Quantum Max Cut on a graph with 7 vertices and 16 edges

On 7 qubits, hᵢⱼ = (1 − SWAPᵢⱼ)/2 projects on a singlet. Bound the top eigenvalue λ of Σ hᵢⱼ over the 16 edges 1–2, 1–3, 1–7, 2–3, 2–4, 2–7, 3–4, 3–5, 3–6, 3–7, 4–5, 4–6, 4–7, 5–6, 5–7, 6–7.

Bounds are rounded outwards (lower ones down, upper ones up). Percentages come from the printed bounds, and the share of λ that the matching achieves is rounded down.

Any state's score bounds λ from below. A maximum cut, {1,2,5,6} | {3,4,7}, misses 1–2, 3–4, 3–7, 4–7, 5–6, and scores 11/2 as a product state. Singlets on the matching 1–7, 3–6, 4–5 leave 1/4 on the other edges, and score 3 + 13/4 = 6.25.

From above, a star of d edges has Σh ≤ (d+1)/2, so the positive parts of 2⟨h⟩ − 1 form a fractional matching. Its dual, yᵢ + yⱼ ≥ 1 with y = 1/2 on every vertex, gives λ ≤ (16 + 3.5)/2 = 9.75.

Squares of Hermitian operators are nonnegative, and expand by h² = h and {hᵢⱼ, hᵢₖ} = (hᵢⱼ + hᵢₖ − hⱼₖ)/2. Images are under the 4 symmetries generated by (5 6) and (3 7).
  (5 − 3(h₁₂ + h₁₃ + h₁₇))² = 25 − 12(h₁₂ + h₁₃ + h₁₇) − 4.5(h₂₃ + h₂₇ + h₃₇), weight 28
  (10 − 5(h₁₂ + h₂₄) − 4(h₂₃ + h₂₇))² = 100 − 42.5(h₁₂ + h₂₄) − 36(h₂₃ + h₂₇) − 10(h₁₃ + h₁₇ + h₃₄ + h₄₇) − 12.5h₁₄ − 8h₃₇, weight 9
  (7 − 3(h₁₃ + h₃₅ + h₃₆) − 2(h₂₃ + h₃₄) − 4h₃₇)² ≤ 49 − 12(h₁₃ + h₃₅ + h₃₆) − 9(h₂₃ + h₃₄) − 14h₃₇ − 3(h₁₂ + h₄₅ + h₄₆) − 6(h₁₇ + h₅₇ + h₆₇) − 2h₂₄ − 4(h₂₇ + h₄₇) − 4.5h₅₆ (non-edges dropped), weight 25, 2 images
  (6 − 3(h₂₄ + h₄₅ + h₄₆) − 2(h₃₄ + h₄₇))² = 36 − 12(h₂₄ + h₄₅ + h₄₆) − 9(h₃₄ + h₄₇) − 3(h₂₃ + h₂₇ + h₃₅ + h₃₆ + h₅₇ + h₆₇) − 4.5(h₂₅ + h₂₆ + h₅₆) − 2h₃₇, weight 33
  (6 − 3(h₃₅ + h₄₅ + h₅₇) − 4h₅₆)² = 36 − 12(h₃₅ + h₄₅ + h₅₇) − 14h₅₆ − 4.5(h₃₄ + h₃₇ + h₄₇) − 6(h₃₆ + h₄₆ + h₆₇), weight 18, 2 images
The weighted sum is ≥ 0, with constant 28×25 + 9×100 + 2×25×49 + 33×36 + 2×18×36 = 6534. Dropping non-edges, each coefficient of −h should reach 874:
  1–2: 28×12 + 9×42.5 + 2×25×3 = 868.5, short by 5.5
  1–3, 1–7: 28×12 + 9×10 + 25×12 + 25×6 = 876
  2–3, 2–7: 28×4.5 + 9×36 + 25×9 + 25×4 + 33×3 = 874
  2–4: 9×42.5 + 2×25×2 + 33×12 = 878.5
  3–4, 4–7: 9×10 + 25×9 + 25×4 + 33×9 + 2×18×4.5 = 874
  3–5, 3–6, 5–7, 6–7: 25×12 + 25×6 + 33×3 + 18×12 + 18×6 = 873, short by 1 each
  3–7: 28×4.5 + 9×8 + 2×25×14 + 33×2 + 2×18×4.5 = 1126
  4–5, 4–6: 2×25×3 + 33×12 + 18×12 + 18×6 = 870, short by 4 each
  5–6: 2×25×4.5 + 33×4.5 + 2×18×14 = 877.5
Since h ≤ 1, λ ≤ (6534 + 17.5)/874 < 7.4960.

Diagonalization certifies 7.08504 ≤ λ ≤ 7.08505. Measured from the lower end, the stars are 38% off and these squares 5.8%. At level k of a hierarchy, a semidefinite program finds the best sum of squares of degree-k polynomials in Paulis or swaps:
  Pauli level 1 (12 moments): λ ≤ 8.6192, 22% off
  swap level 1 (53 moments): λ ≤ 7.1394, 0.77% off
  Pauli level 2 (53 moments): λ ≤ 7.0990, 0.20% off
  swap level 2 (89 moments, 0.4 s): λ ≤ 7.08505, <0.001% off

Uncertified ⟨h⟩ at swap level 1 (in brackets, the top eigenstate), for one edge of each symmetry class: 0.34 (0.17) on 1–2, 0.63 (0.65) on 1–3, 0.43 (0.51) on 2–3, 0.77 (0.78) on 2–4, 0.17 (0.12) on 3–4, 0.58 (0.61) on 3–5, 0.0001 (0.00) on 3–7, 0.52 (0.57) on 4–5, 0.20 (0.00) on 5–6. The relaxation puts 7.691 on the 21 pairs within {1…7}, where a total spin ≥ 1/2 allows (7 − 1)(7 + 3)/8 = 7.5. That constraint alone gives 7.08505, closing over 99% of the gap.

Total spin 7/2 scores 0. For each lower total spin S, the top eigenvalue, and its bound from swap level 1 with ⟨hS²⟩ = S(S+1)⟨h⟩ imposed:
  S = 5/2, irrep [6,1], dimension 7 − 1 = 6: 3.5; bound 3.501
  S = 3/2, irrep [5,2], dimension 21 − 7 = 14: 6; bound 6.001
  S = 1/2, irrep [4,3], dimension 35 − 21 = 14: x/2 ≈ 7.085, where x³ − 37x² + 453x − 1835 = 0; bound 7.086
Only S = 1/2 has a bound reaching λ.

By the printed squares alone, the matching achieves 6.25/7.4960 ≥ 83.3% of λ.